Heisenberg star of five spins with a mode that reaches three spins

With Pauli matrices X, Y, Z, and no cut-off on the quanta, whose energy is the unit,
H = h + a†a + gV(a + a†), g = 0.4,
h = 0.25(X₁ + X₂ + X₃ + X₄ + X₅) + X₁X₂ + Y₁Y₂ + Z₁Z₂ + X₁X₃ + Y₁Y₃ + Z₁Z₃ + X₁X₄ + Y₁Y₄ + Z₁Z₄ + X₁X₅ + Y₁Y₅ + Z₁Z₅,
V = Z₁ + Z₄ + Z₅.
Enclose the lowest energy E.

Bounds, which may include a small safety margin, are rounded outwards (lower ones down, upper ones up). Gaps come from the printed numbers.

h has the lowest level −6.750. With |A|² = A†A, dropping |a + gV|² leaves h − 0.16V² ≥ −7.027, where
V² = 3 + 2(Z₁Z₄ + Z₁Z₅ + Z₄Z₅).
The bound ignores the commutators
C = [h, V] = −0.5i(Y₁ + Y₄ + Y₅) + 2i(X₁Y₂ − Y₁X₂ + X₁Y₃ − Y₁X₃),
D = [V, C] = −X₁ − X₄ − X₅ − 4(X₁X₂ + Y₁Y₂ + X₁X₃ + Y₁Y₃),
C†C = 16.75 + 2(X₂ + X₃) − 8(Z₁Z₂ + Z₁Z₃ − X₂X₃ − Y₂Y₃) + 0.5(Y₁Y₄ + Y₁Y₅ + Y₄Y₅) − 2(X₁Y₂Y₄ − Y₁X₂Y₄ + X₁Y₂Y₅ − Y₁X₂Y₅ + X₁Y₃Y₄ − Y₁X₃Y₄ + X₁Y₃Y₅ − Y₁X₃Y₅).

Eigenstates have ⟨[H, Va]⟩ = ⟨(C − V)a − gV²⟩ = 0. Adding cg times this and its adjoint turns the square into |a + g(1 − c)V − gcC|², and leaves h − g²[(1 + c²)V² − c(1 − c)D + c²C†C]. Its lowest level, a lower bound on E for any c, is at least −6.983 at c = 0.03, −6.960 at 0.05, −6.929 at 0.1, −6.931 at 0.15 and −6.968 at 0.2 (near the best of eleven values tried, 8 ms in all). For c = 0.1 the operator is
h − 0.1616V² + 0.0144D − 0.0016C†C = −0.5116 + 0.2356(X₁ + X₄ + X₅) + 0.2468(X₂ + X₃) + 0.9424(X₁X₂ + Y₁Y₂ + X₁X₃ + Y₁Y₃) + 1.0128(Z₁Z₂ + Z₁Z₃) + X₁X₄ + X₁X₅ + 0.9992(Y₁Y₄ + Y₁Y₅) + 0.6768(Z₁Z₄ + Z₁Z₅) − 0.0128(X₂X₃ + Y₂Y₃) − 0.0008Y₄Y₅ − 0.3232Z₄Z₅ + 0.0032(X₁Y₂Y₄ − Y₁X₂Y₄ + X₁Y₂Y₅ − Y₁X₂Y₅ + X₁Y₃Y₄ − Y₁X₃Y₄ + X₁Y₃Y₅ − Y₁X₃Y₅).

The adiabatic bound works with the coordinate q = (a + a†)/2 instead. The zero-point energy of an oscillator of frequency κ gives a†a ≥ (1 − κ²)q² − (1 − κ)/2, and what is left can be minimized at each q. The lowest level of h + 0.8qV is concave in q, so it lies above its chords, and its slope is at most 2.4 in size. At q = 0, ±0.2, …, ±1.4 it is at least −6.751, −6.783, −6.873, −7.003, −7.159, −7.334, −7.521, −7.72. With κ = 0.6 the worst piece is −6.613 − 0.65q + 0.64q² − 0.2, at q ≈ 0.508, so E ≥ −6.979. A finer and wider grid gives −6.971 at κ = 0.65, and a coherent state at q = 0 gives E ≤ −6.749.

Ritz gives −6.842 with 1 quantum, −6.8551 with 2 and −6.856883 with 4. From below, E ≥ x if every 32×32 pivot Fₙ = h + n − x − (n + 1)g²VFₙ₊₁⁻¹V is positive, where a completed square shows Fₙ ≥ n/2 for large n. With that and Ritz at 18 quanta, E is in [−6.8569000, −6.8568999] (30 ms). Relative to the shift from h's level (≈ 0.107) the gaps are 159% (square), 67% (commutator) and 107% (adiabatic).

uncertified means | h | V² | D | C†C
lowest level at c = 0 | −6.73 | 1.88 | 10.46 | 30.01
at c = 0.1 | −6.73 | 1.83 | 10.27 | 30.04
Ritz state, with ⟨a†a⟩ ≈ 0.072 | −6.68 | 1.76 | 9.89 | 30.41

As g varies, with the lower bounds on the left:
g | square | commutator (c) | adiabatic (κ) | E | coherent state
0.1 | −6.767 | −6.761 (0.1) | −6.766 (0.97) | [−6.756, −6.755] | −6.749
0.2 | −6.816 | −6.792 (0.1) | −6.804 (0.9) | [−6.775, −6.774] | −6.749
0.3 | −6.900 | −6.847 (0.1) | −6.875 (0.8) | [−6.807, −6.806] | −6.749
0.4 | −7.027 | −6.929 (0.1) | −6.971 (0.65) | [−6.857, −6.856] | −6.749
0.6 | −7.458 | −7.214 (0.15) | −7.286 (0.35) | [−7.049, −7.048] | −6.888
0.8 | −8.386 | −7.916 (0.15) | −7.927 (0.1) | [−7.627, −7.626] | −7.451